Electron capture from hydrogen (n = 1) into Sc²⁰⁺ (n = 11)

An electron in ℝ³ has H = −½Δ − 21/r_A − 1/r_B in atomic units, with A and B fixed R apart. In ξ = (r_A+r_B)/R and η = (r_B−r_A)/R, the level 11nσ of ScH²¹⁺ has axial angular momentum m = 0, no node in ξ and 10 nodes in η, and 12oσ has one more in η (the names are those of the united atom). How close do their energies E come for 13 ≤ R ≤ 18?

Bounds are rounded outwards (lower ones down, upper ones up). Percentages and the tables' bounds on the gap come from the printed numbers.

A's n = 11 parabolic state with n₁ = 0, n₂ = 10 has E ≈ −1.822 − 1/R − 55/(7R²) − 9680/(147R³), and B's n = 1 state with n₂ = 0 has E ≈ −1/2 − 21/R. To order 1/R these uncertified curves meet at 20/(160/121) = 15.1, and with all their terms at 14.5. Their combinations have 10 + 0 = 10 or 11 nodes in η.

With E = −2p²/R², 2r_Ar_B(H−E) is the sum of X = −∂(ξ²−1)∂ + p²(ξ²−1) − 22Rξ on ξ > 1 and Y = −∂(1−η²)∂ + p²(1−η²) − 20Rη on |η| < 1. Both levels use X's lowest eigenvalue α, with Y's eleventh or twelfth β. Those never coincide, so 11nσ and 12oσ can't cross. As α + β grows with p and vanishes at a level, the level is above a trial energy exactly when α + β > 0 there. On Laguerre and Legendre series, X and Y are diagonal plus a sum of squares. Dropping the squares beyond a cut gives exact floors under α and β, and zeroing the coefficients beyond it gives ceilings.
At R = 14.7 and p = 14.5, 11nσ has α ≤ −307 and β ≤ 304, so α + β ≤ −3, and 12oσ has α ≥ −307.3 and β ≥ 307.8, so α + β ≥ 0.5. In Y, 210.3(1−η²) − 294.0η crests at η = −0.70 with the value 313.1, 9.7 above 11nσ's β ≈ 303.4, so the electron has to tunnel from B to A.

At 14.7, cuts at N Laguerre and L Legendre terms give:
N | L | 11nσ | 12oσ | apart by at least | time
2 | 17 | [−11.1, −1.7] | [−7.3, −1.4] | overlap | 10 ms
3 | 19 | [−5.63, −1.91] | [−4.10, −1.65] | overlap | 10 ms
3 | 21 | [−3.45, −1.95] | [−2.74, −1.78] | overlap | 10 ms
3 | 24 | [−2.08, −1.97] | [−2.05, −1.90] | overlap | 10 ms
4 | 27 | [−2.0029, −1.9940] | [−1.9334, −1.9282] | 0.0606 | 10 ms
4 | 30 | [−1.9961, −1.9957] | [−1.9298, −1.9293] | 0.0659 | 10 ms

From 13 to 18 the two trade places. The last column has each one's probability (uncertified) of being on B's side of the crest in Y's potential.
R | 11nσ | 12oσ | gap ≤ | on B
13 | [−2.16, −2.15] | [−1.99, −1.98] | 0.18 | 0.70, 0.23
14 | [−2.049, −2.048] | [−1.961, −1.960] | 0.089 | 0.54, 0.38
14.7 | [−1.99583, −1.99582] | [−1.92939, −1.92938] | 0.0665 | 0.23, 0.67
15.5 | [−1.966, −1.965] | [−1.871, −1.870] | 0.096 | 0.04, 0.86
17 | [−1.94, −1.93] | [−1.76, −1.75] | 0.19 | <0.01, 0.88
18 | [−1.93, −1.92] | [−1.69, −1.68] | 0.25 | <0.01, 0.75

A table says nothing between its rows, but the product RE falls as R grows, by the virial theorem. So on a stretch [x, y] the gap is at least (y × 12oσ's floor at y − x × 11nσ's ceiling at x)/y. For instance,
on [16.4, 18], (16.4×1.94 − 18×1.69)/18 ≥ 0.0775;
on [15.55, 16.4], (15.55×1.96 − 16.4×1.8)/16.4 ≥ 0.0584;
on [15.1, 15.55], (15.1×1.977 − 15.55×1.867)/15.55 ≥ 0.0527;
on [14.8, 15.1], (14.8×1.99 − 15.1×1.902)/15.1 ≥ 0.0484;
on [14.54, 14.8], (14.54×2.005 − 14.8×1.924)/14.8 ≥ 0.0457;
on [14.25, 14.54], (14.25×2.027 − 14.54×1.939)/14.54 ≥ 0.0475;
on [13.79, 14.25], (13.79×2.068 − 14.25×1.952)/14.25 ≥ 0.0492;
on [13, 13.79], (13×2.152 − 13.79×1.967)/13.79 ≥ 0.0617.
8 stretches prove a gap of at least 0.0400, 18 stretches (0.4 s) prove 0.0600, and 48 stretches (1.0 s) prove 0.0655. So the least gap is in [0.0655, 0.0665], which fixes it to 1.5%; its top end is 13% of hydrogen's n = 1 binding energy.

The slopes of the two series differ by 20/R² − 15.7/R³ − 198/R⁴ = 0.0834 at R = 14.7. With that, Landau–Zener theory (no bound) gives even odds of capture in one passage at the radial speed π(0.0665)²/(2 ln 2 × 0.0834) = 0.12.